The ground-state spin of spins 1 on a triangular orthobicupola

All 12 sites have spin s = 1. H = Σ J Sᵢ·Sⱼ over 24 bonds:
J = 2 on 1–6, 1–7, 1–10, 2–3, 2–7, 2–10, 3–8, 3–11, 4–5, 4–8, 4–11, 5–9, 5–12, 6–9, 6–12
J = 1 on 1–2, 3–4, 5–6, 7–8, 7–9, 8–9, 10–11, 10–12, 11–12
Without diagonalizing, which total spin from 0 to 12 has the least energy E(S)? M is the total Sᶻ.

Bounds are rounded outwards (lower ones down, upper ones up). Differences and the percentage come from the printed bounds.

Lieb–Mattis fails on the loop 1–2–7–1, with its 3 antiferromagnetic bonds. A best collinear state turns 3…7, 10 down and frustrates 1–2, 3–4, 4–5, 5–6, 8–9, 11–12, for an energy −39 + 2×7 = −25 and |M| = 0. A matrix-product state certifies E(0) ≤ −39.129. Any sector with a lower bound above that is out.

Split H − 5M into solvable pieces and their symmetry images, whose minima add up to a lower bound. S(A) sums the spins on the sites A, and a ⊗ b → c gives the sizes of two spins and of their sum. M′ is a piece's own M:
  1.5 S₁·S₆ − 1.5M′ is least at 1 ⊗ 1 → 0: 1.5×(−2) − 1.5×0 = −3; likewise S₂·S₃ and S₄·S₅
  0.25 S₁·S(6,7,10) is least at 1 ⊗ 3 → 2: 0.25×(−4) = −1 [6 images]
  0.25 S(1,2,7)² − 0.5M′ is least at spin 0: 0.25×0 − 0.5×0 = 0; likewise S(1,2,10)², S(3,4,8)², S(3,4,11)², S(5,6,9)² and S(5,6,12)²
  0.5 S(7,8,9)² − 2M′ is least at spin 1: 0.5×2 − 2×1 = −1; likewise S(10,11,12)²
  1.25 S(1,2)·S(7,10) − 2.5M′ is least at 2 ⊗ 2 → 1: 1.25×(−5) − 2.5×1 = −8.75; likewise S(3,4)·S(8,11) and S(5,6)·S(9,12)
Bonds in several pieces get their full J: 2×0.5 = 1 on 1–2; 1.5 + 2×0.25 = 2 on 1–6; 1.25 + 0.5 + 0.25 = 2 on 1–7 (and bonds equivalent by symmetry). The pieces' fields total 2.5 + 1.5 + 2×0.5 = 5 on 1…6; 2.5 + 2 + 0.5 = 5 on 7…12. Subtract the squares' s(s+1) terms, 15. The sum is −3×3 − 6×1 − 2×1 − 3×8.75 − 15 = −58.25, so at M = S, E(S) ≥ −58.25 + 5S. That reaches −39.129 at S ≈ 3.82, and excludes S ≥ 4.

A moment bound minimizes ⟨H⟩ requiring only ⟨O†O⟩ ≥ 0 for spin polynomials O of a given degree (at degree 3, scalars and vectors on connected sites), and that S² acts as S(S+1) in the moments used. Optimality adds two facts about a sector's lowest state: ⟨[H, Sᵢ·Sⱼ×Sₖ]⟩ = 0, and ⟨[O, [H, O]]⟩ ≥ 0 for O = Σ c Sᵢ·Sⱼ. Certified bounds on E(S) (costs are for S = 0), with a dash where one wasn't run:
S | multiplets | degree 1 (10 moments, <0.1 s) ≥ | degree 2 (236, 0.2 s) ≥ | + optimality (236, 0.7 s) ≥ | + degree 3 (1729, 5 s) ≥ | trial ≤
0 | 4213 | −57.788 | −39.661 | −39.522 | −39.198 | −39.129
1 | 11,298 | −56.852 | −38.715 | −38.586 | −38.236 | −37.759
2 | 15,026 | −54.980 | −36.771 | – | – | –
3 | 14,938 | −52.171 | −33.830 | – | – | –
4 | 12,078 | −48.423 | −29.873 | – | – | –
The spins not listed are already excluded.

Degree 1 removes none; degree 2 removes S = 1, 2 and 3. E(0) is enclosed to 0.069 (0.18% of 39.129). So the ground state has S = 0, as the collinear state suggests. The lowest level of another spin lies between −38.236 + 39.129 = 0.893 and −37.759 + 39.198 = 1.439 higher. In H − hM, no higher spin crosses before h = 0.893.

Uncertified, symmetrized ⟨Sᵢ·Sⱼ⟩ at S = 0 in the last relaxation (trial state in brackets), for one bond of each symmetry class: 0.79 (0.79) on 1–2, −1.12 (−1.11) on 1–6, −1.31 (−1.31) on 1–7, −0.57 (−0.56) on 7–8.